Band bottom of a hexagonal array of quantum dots with plane group p6

A particle in the infinite continuum has H = −∇²/(4π²) + V. The cell is spanned by two unit vectors 120° apart. With centres in fractional coordinates, V = −3 in discs of radius 0.12 centred at (0.1, 1/3), (7/30, 0.9), (1/3, 7/30), (2/3, 23/30), (23/30, 0.1) and (0.9, 2/3); and V = 0 elsewhere. Bound its least energy E₀.

Bounds are rounded outwards (lower ones down, upper ones up), and each term in a sum's upper bound is rounded up. Percentage widths come from the printed numbers.

The discs fill f = 6×π×0.12²/(√3/2) ≈ 0.31342 of the cell. So ⟨V⟩ ≈ −0.9403, its variance is σ² ≈ 1.937, and −3 ≤ E₀ ≤ −0.940. Wave vectors are listed in the reciprocal basis, so exp(2πi G·r) is periodic for integers G = (h, j), and |G|² = (4/3)[h² + hj + j²]. The ground state is periodic, and every wave but the constant has kinetic energy t = |G|² ≥ 4/3. Temple's bound fails, since 4/3 − 3 doesn't exceed ⟨V⟩. Capping all those t at 4/3 lowers H to 4/3 + V minus 4/3 times the projector on the constant. So E is a lower bound if 4/3 + V − E is positive, with harmonic mean at least 4/3. At E = −2.23 that mean is 1/(0.31342/(4/3 − 0.77) + 0.68658/(4/3 + 2.23)) ≈ 1.3350.

The Fourier coefficients are V(G) = V f F S, where F = 2J₁(x)/x at x = 2π|G| × radius, and S is the mean of exp(−2πi G·r) over the centres. Let w sum |V(G)|² over a set of equivalent G, so that by Parseval the w total σ². Off the constant, H ≥ t − 3, so by the Schur complement any E below −5/3 with Σ w/(t − 3 − E) ≤ ⟨V⟩ − E is a lower bound. Try E = −1.817, with F and w calculated from unrounded values:

G | count | t | x | F | S | w | w/(t − 1.183) ≤
(1, 0) | 6 | 4/3 | 0.87 | 0.908 | 0.138 | 0.08314 | 0.5531
(1, 1) | 6 | 4 | 1.51 | 0.741 | −0.386 | 0.4345 | 0.1543
(2, 0) | 6 | 16/3 | 1.74 | 0.666 | −0.390 | 0.3573 | 0.0861
(1, 2) | 6 | 28/3 | 2.30 | 0.468 | 0.464 | 0.2503 | 0.0308
(2, 1) | 6 | 28/3 | 2.30 | 0.468 | −0.279 | 0.0908 | 0.0112
(3, 0) | 6 | 12 | 2.61 | 0.358 | 0.127 | 0.0110 | 0.0011
(2, 2) | 6 | 16 | 3.02 | 0.221 | 0.411 | 0.0438 | 0.0030
(1, 3) | 6 | 52/3 | 3.14 | 0.182 | 0.900 | 0.1424 | 0.0089
(3, 1) | 6 | 52/3 | 3.14 | 0.182 | −0.458 | 0.0368 | 0.0023

The remaining 0.487, or 25% of σ², has t ≥ 64/3 and adds at most 0.0242. The total, 0.8750, is under ⟨V⟩ − E ≥ 0.8767, so E₀ ≥ −1.817, which beats −2.23.

In real space, cut out a disc of radius 0.148 around each dot, with a free (Neumann) wall, which can only lower the energy. These don't overlap, and H ≥ 0 between them. At E = −2.036 the radial solution J₀(qr) has q ≈ 6.169, no node, and u′/u ≈ −2.4556 at r = 0.12. The outer solution, with decay rate 8.96538 and no slope at the wall, has the lower value −2.4560 there. Joined, they make a positive u with Hu ≥ Eu, so E₀ ≥ −2.036, which is no better than −1.817.

Now keep all waves below t = Λ, and write [g] for a function's matrix in them. Schur's bound subtracts ([V²] − [V]²)/(Λ − 3 − E) from [V]. Capping the kinetic energy at Λ replaces [V] by [1/(Λ + V − E)]⁻¹ − Λ + E, since a positive g is at least [1/g]⁻¹. Either way, E is a lower bound if t plus that matrix has no eigenvalue below E.

waves | Λ | Ritz (upper) | Schur | capped | width/(⟨V⟩ − E₀) | time
1 | 4/3 | −0.94 | −2.75 | −2.23 | 428% | 2 ms
7 | 4 | −0.98 | −1.72 | −1.54 | 186% | 3 ms
19 | 28/3 | −1.16 | −1.36 | −1.33 | 56% | 3 ms
73 | 28 | −1.235 | −1.258 | −1.257 | 7.3% | 8 ms
199 | 76 | −1.2408 | −1.2451 | −1.2450 | 1.4% | 37 ms
595 | 676/3 | −1.24172 | −1.24264 | −1.24263 | 0.30% | 0.5 s

So −1.24263 ≤ E₀ ≤ −1.24172. The table's percentages take ⟨V⟩ − E₀ as 0.30142. From 73 waves on, the width falls about as Λ^−1.5. The Ritz state has kinetic energy 0.29, and 51% of its weight in the discs, which fill 31%.

Second-order perturbation theory has Σw/t ≈ 0.0624 + 0.1086 + 0.0670 + 0.0268 + 0.0097 + 0.0009 + 0.0027 + 0.0082 + 0.0021, plus at most 0.0229. Its energy, in [−1.252, −1.228], isn't placed on either side of E₀ by these bounds.

At other strengths:

V scaled by | ⟨V⟩ | capped, one wave | E₀ from 199 waves
−1 | 0.940 | 0.311 | [0.6803, 0.6827]
0.25 | −0.235 | −0.340 | [−0.2540, −0.2537]
1 | −0.940 | −2.230 | [−1.2450, −1.2408]
4 | −3.761 | −11.118 | [−7.587, −7.533]